OH⁸⁺ at a bond length of 0.15: finding a lower bound with a short, complete proof

An electron moves around two fixed nuclei on the z axis: A, of charge 8, at z = −0.075, and B, of charge 1, at z = 0.075. Its distances are a from A and b from B. E is the ground-state energy. In atomic units, without the constant Coulomb energy between A and B,
  H = −∇²/2 + V, with V = −8/a − 1/b.
A large variational calculation gives a computed E, which guides the searches but is not used in the proofs. The task is to prove a lower bound without a basis set, and to find an upper bound.

Use the prolate spheroidal coordinates λ = 20(a + b)/3 and μ = 20(a − b)/3, and let p = λ² − μ², so that λ ≥ 1, −1 ≤ μ ≤ 1 and V = 280μ/(3p) − 120λ/p. The lowest state is unique and has no nodes, so it is a function of λ and μ. With Δ = ∇²,
  |∇λ|² = 1600(λ² − 1)/(9p), |∇μ|² = 1600(1 − μ²)/(9p), ∇λ·∇μ = 0, Δλ = 3200λ/(9p), Δμ = −3200μ/(9p).

The local energy of φ = exp(−S) is
  W = Hφ/φ = V + ΔS/2 − |∇S|²/2.
For any state ψ of this form, integration by parts gives ⟨ψ|H − W|ψ⟩ = ∫|∇ψ − ψ∇φ/φ|²/2 ≥ 0, so E ≥ inf W (Barta's inequality). Here S must be finite inside the region. It may have cusps, but no kink across a surface, which would add a delta function to W. To be checked by hand, the proof must be short, so allow at most 25 terms in the numerator of W minus a constant, as one fraction in λ and μ. Limits are for ε → 0⁺. Proved bounds are rounded outwards, the window comes from the printed bounds, and its percentage is rounded up.

A beam search adds simple terms to S one at a time, within that limit, with constants sized from the variational calculation. At each step it keeps up to three forms of S, judged by their gap to the computed E and the length of the numerator, and in all it tries about 110. The steps below retrace the start of the winning form, and show in hindsight that all but the last fall short of the final bound. Each new term is compared with others that are picked afterwards, from those that do clearly worse, or from the best few of those that are too long for the search.

Start with S = αλ + βμ, for which
  W = −800α²(λ² − 1)/(9p) − 800β²(1 − μ²)/(9p) + 40(40α − 27)λ/(9p) + 40(21 − 40β)μ/(9p).
A search over simple configurations finds a few that bound inf W from above.
  At λ = 1 + ε, μ = −1 (at A), εW tends to C₁ = 800α/9 + 800β/9 − 320/3, which must not be negative.
  At λ = 1, μ = 1 − ε (at B), εW tends to C₂ = 800α/9 − 800β/9 − 40/3, which must not be negative.
  At λ = 3, μ = 1 (on the axis, 0.15 from B), W is W₁ = −800α²/9 + 200α/3 − 200β/9 − 100/3.
So inf W ≤ W₁ + C₁/2 + C₂/4 = −800α²/9 + 400α/3 − 90 = −40 − 50(4α − 3)²/9. Whatever the coefficients, that is at most −40.

Some candidates for a term γf, with all the coefficients optimized (computed):
  f | terms in the numerator | best γ | inf W
  μ⁶ | 11 | −0.0070 | −39.1
  ln(5 + λ² − μ²) | 22 | 0.11 | −39.3
  ln(4 − μ) | 11 | 0.70 | −37.8
  ln(λ) | 7 | no gain (meaning under about 1% of what is left to gain)
  λμ² | 11 | −0.020 | −39.1
  1/λ² | 10 | no gain
The winning form has f = ln(4 − μ), for which Δf = (3200μ/(4 − μ) − 1600(1 − μ²)/(4 − μ)²)/(9p), so that S = αλ + βμ + γ ln(4 − μ) and
  W = −800α²(λ² − 1)/(9p) + 40(40α − 27)λ/(9p) + 40(21 − 40β)μ/(9p) + 1600γμ/(9p(4 − μ)) − 800γ(1 − μ²)/(9p(4 − μ)²) − 800(1 − μ²)(β − γ/(4 − μ))²/(9p).
A search over simple configurations finds a few that bound inf W from above.
  At λ = 2, μ = −1 (on the axis, 0.075 from A), W is W₁ = −800α²/9 + 3200α/27 + 1600β/27 − 320γ/27 − 1000/9.
  At λ = 2, μ = 0 (in the midplane), W is W₂ = −200α²/3 − 200β²/9 + 100βγ/9 − 25γ²/18 + 800α/9 − 25γ/18 − 60.
  At λ = 3, μ = 1 (on the axis, 0.15 from B), W is W₃ = −800α²/9 + 200α/3 − 200β/9 + 200γ/27 − 100/3.
So inf W ≤ 205W₁/752 + 125W₂/188 + W₃/16 = −10450α²/141 − 6250β²/423 + 3125βγ/423 − 3125γ²/3384 + 242575α/2538 + 37475β/2538 − 37475γ/10152 − 122275/1692, which is concave. Whatever the coefficients, that is at most −37.76.

Some candidates for a term δf, with all the coefficients optimized (computed):
  f | terms in the numerator | best δ | inf W
  ln(20 + λ²) | 27 | 0.075 | −37.55
  1/λ | 20 | 0.010 | −37.66
  μ²/λ | 28 | 0.0045 | −37.79
  ln(λ) | 17 | −0.015 | −37.59
  λμ² | 20 | 0.00097 | −37.82
  ln(5 + λ + μ) | 25 | −0.088 | −37.70
The winning form has f = ln(λ), for which Δf = 1600(1/λ² + 1)/(9p), so that S = αλ + βμ + γ ln(4 − μ) + δ ln(λ).
The winning form has one more term, 1/λ, which raises inf W to about −37.523 (computed). But no short proof is found beyond this step, so stop here.
This step's optimum has α ≈ 0.644, β ≈ 0.709, γ ≈ 0.690 and δ ≈ −0.0146. To leave room to round the coefficients, aim for E ≥ −37.6.

Round the coefficients to fractions one at a time, optimizing the rest again. Repeat with larger denominators, and keep the shortest proof found. With S = 0.645λ + 0.71μ + 0.695 ln(4 − μ) − 0.015 ln(λ),
  p(V + 37.6) = 188λ²/5 − 120λ + 280μ/3 − 188μ²/5
  pΔS/2 = −4/(3λ²) − 4/3 + 344λ/3 − 1136μ/9 + 1112μ/(9(4 − μ)) − 556(1 − μ²)/(9(4 − μ)²)
  p|∇S|²/2 = 800(129/200 − 3/(200λ))²(λ² − 1)/9 + 800(1 − μ²)(71/100 − 139/(200(4 − μ)))²/9
The variables separate, as p(W + 37.6) = F + G with
  F = −197/(150λ²) − 43/(25λ) + 2672/75 − 271λ/75 + 31λ²/50
  G = −296μ/9 − 188μ²/5 + 1112μ/(9(4 − μ)) − 556(1 − μ²)/(9(4 − μ)²) − 800(1 − μ²)(71/100 − 139/(200(4 − μ)))²/9
Numerically, F is lowest near λ = 2.58, at 29.5673, and G near μ = −0.63, at −29.5588. As p > 0, it is enough to prove F ≥ 29.563 and G ≥ −29.563.
Clearing the denominators of F,
  N = 3000λ²(F − 29.563) = −3940 − 5160λ + 18191λ² − 10840λ³ + 1860λ⁴
Put λ = 1 + w, with w ≥ 0. Then
  N = 111 + 6142w − 3169w² − 3400w³ + 1860w⁴
Rounding each coefficient down gives N ≥ Q, where
  Q = 111 + 6140w − 3170w² − 3400w³ + 1860w⁴
    Its terms come closest to cancelling near w = 1.6, so try simple squares, including some that are small there, and choose among them by linear programming:
    = (1 + 97w + 49w²)(8 − 5w)² + 635w²(3 − 2w)²/4 + 47 + 12w + w²/4
Clearing the denominators of G,
  M = 9000(29.563 + G)(4 − μ)² = 20252 + 20184μ − 58793μ² − 25520μ³ + 64880μ⁴
Put μ = 2v − 1, with 0 ≤ v ≤ 1. Then
  M = 31675 − 396620v + 1628188v² − 2280320v³ + 1038080v⁴
    Its terms come closest to cancelling near v = 0.92, so try simple squares, including some that are small there, and choose among them by linear programming:
    = 2100(3 − 19v + 16v²)² + 107(15 − 98v + 96v²)²/2 + 1475/2 + 70v + 594v² + 3136v³ + 7424v⁴
In the final forms, every term is a product of squares and of factors that are nonnegative in the allowed ranges, so W ≥ −37.6 everywhere, and E ≥ −37.6.

For an upper bound, try ψ = P exp(−S), with S = αλ and P a polynomial. With the parameters optimized (computed), a constant polynomial gives −32.872.
For one more term in it, 10 candidates are tried. The best, and a few of those that do clearly worse, would give:
  λμ²: −32.907
  μ: −37.171
  λ³: −32.876
  λ: −32.878
  μ⁴: −32.908
Keep μ.
The other nine are tried for the next term, and are listed in the same way:
  λ²μ²: −37.252
  μ³: −37.173
  μ²: −37.491
Keep μ².

Take S = 7λ/11 and P = 18 − 10μ + 3μ². By the variational principle E ≤ ⟨WP² + |∇P|²/2⟩/⟨P²⟩, where ⟨X⟩ is the mean of X with weight exp(−2S). Here
  W = V + ΔS/2 − |∇S|²/2 = 40(980 − 187λ + 2541μ − 980λ²)/(1089p)
  P² = 324 − 360μ + 208μ² − 60μ³ + 9μ⁴
  |∇P|²/2 = 3200(25 − 30μ − 16μ² + 30μ³ − 9μ⁴)/(9p)
The volume element is proportional to λ² − μ², with μ from −1 to 1 and λ from 1 to ∞. Every integrand is then a polynomial times exp(−kλ), and the integrals Aₙ of λⁿ exp(−kλ) obey Aₙ = A₀ + nAₙ₋₁/k.
With the exact means, ⟨P²⟩ ≈ 389.612 and ⟨WP² + |∇P|²/2⟩ ≈ −14606.8, which proves E ≤ −37.490.

Together, −37.6 ≤ E ≤ −37.490, a window of 0.11. The continuum starts at 0, so the state is bound, and the window is at most 0.30% of its binding energy.